Three lower bounds compared for a well between two plateaus

A particle on the line has H = −d²/dx² + V with V = 2 tanh³x + 8 tanh²x − tanh x (ħ²/2m = 1). E₀ is its lowest energy. Bound E₀ by a solvable potential, by a factorization and by Temple's inequality.

Bounds are rounded outwards (lower ones down, upper ones up), and energy variances are rounded up. Gaps, percentages and ratios of misses come from the rounded numbers as printed.

Put t = tanh x ∈ (−1, 1), so that t′ = 1 − t² and V = 2t³ + 8t² − t, which tends to 7 on the left and 9 on the right.

The Rosen–Morse potential V₀ = 176t²/25 has levels eₙ = 176/25 − (11/5 − n)² while 11/5 − n > 0, and a continuum from 176/25. Since
  V − V₀ + 3/16 = 2t³ + 24t²/25 − t + 3/16 = (t − 3/10)²(2t + 569/279) + (841/6975)(t + 21/116)² ≥ 0
min–max gives E₀ ≥ 11/5 − 3/16 = 161/80.

For real W(x), integrating ‖ψ′ + Wψ‖² by parts gives H = A†A + U, with A = d/dx + W and U = V + W′ − W². As A†A ≥ 0, E₀ ≥ inf U, and a number lies under U if the difference can be written with no negative term. With W = bt² + at, U = −b²t⁴ + (−2ab − 2b + 2)t³ + (−a² − a + 8)t² + (2b − 1)t + a, and inf U is largest near a = 2.26 and b = 0.344. For W = 2t²/5 + 11t/5,
  W′ = −4t³/5 − 11t²/5 + 4t/5 + 11/5 and W² = 4t⁴/25 + 44t³/25 + 121t²/25
  U = −4t⁴/25 − 14t³/25 + 24t²/25 − t/5 + 11/5
  U − 35/16 = −4t⁴/25 − 14t³/25 + 24t²/25 − t/5 + 1/80 = (t − 1/8)²[(1 − t)(4t/25 + 19/25) + 67/2800] + (1/35)(t + 3/32)² ≥ 0
so E₀ ≥ 35/16 = 2.1875.

Let E₁ be the bottom of the rest of the spectrum. The Rosen–Morse potential V₀ = 117t²/16 has levels eₙ = 117/16 − (9/4 − n)² while 9/4 − n > 0, and a continuum from 117/16. Since
  V − V₀ + 1/3 = 2t³ + 11t²/16 − t + 1/3 = (t + 1)[2(t − 21/64)² + 199/2048] + 1/48 ≥ 0
min–max gives E₁ ≥ 23/4 − 1/3 = 65/12 > 16/3. If E₁ ≥ ρ, then (H − E₀)(H − ρ) ≥ 0, so a state of mean energy η < ρ and variance σ² gives Temple's bounds η − σ²/(ρ − η) ≤ E₀ ≤ η.

For ψ = φ = (sech x)^(7/3), (H − 7/3)ψ = (2t³ + 2t²/9 − t)φ. Averaging over the normalized φ², (n + 14/3)⟨tⁿ⁺¹⟩ = n⟨tⁿ⁻¹⟩, so ⟨t⟩ = 0, ⟨t²⟩ = 3/17, ⟨t³⟩ = 0, ⟨t⁴⟩ = 27/391, ⟨t⁵⟩ = 0 and ⟨t⁶⟩ = 405/11339. Then
  (ψ, (H − 7/3)ψ) = ⟨2t³ + 2t²/9 − t⟩ = 2/51
  ‖(H − 7/3)ψ‖² = ⟨4t⁶ + 8t⁵/9 − 320t⁴/81 − 4t³/9 + t²⟩ = 1620/11339 − 320/1173 + 3/17 = 1583/34017
so η = 7/3 + 2/51 = 121/51 and σ² = 1583/34017 − (2/51)² < 0.045. Thus E₀ ≥ 121/51 − 0.045/(16/3 − 121/51) > 2.3573.

So 2.3573 ≤ E₀ ≤ 2.3726, a gap of 0.64% of the zero-point energy (2.40). Numerically (uncertified) E₀ ≈ 2.36785. On the same scale the lower bounds 2.0125, 2.1875 and 2.3573 miss it by 15%, 7.5% and 0.44%, and the upper by 0.20%. Here Temple's inequality comes 0.18035/0.01055 ≈ 17 times closer than the factorization.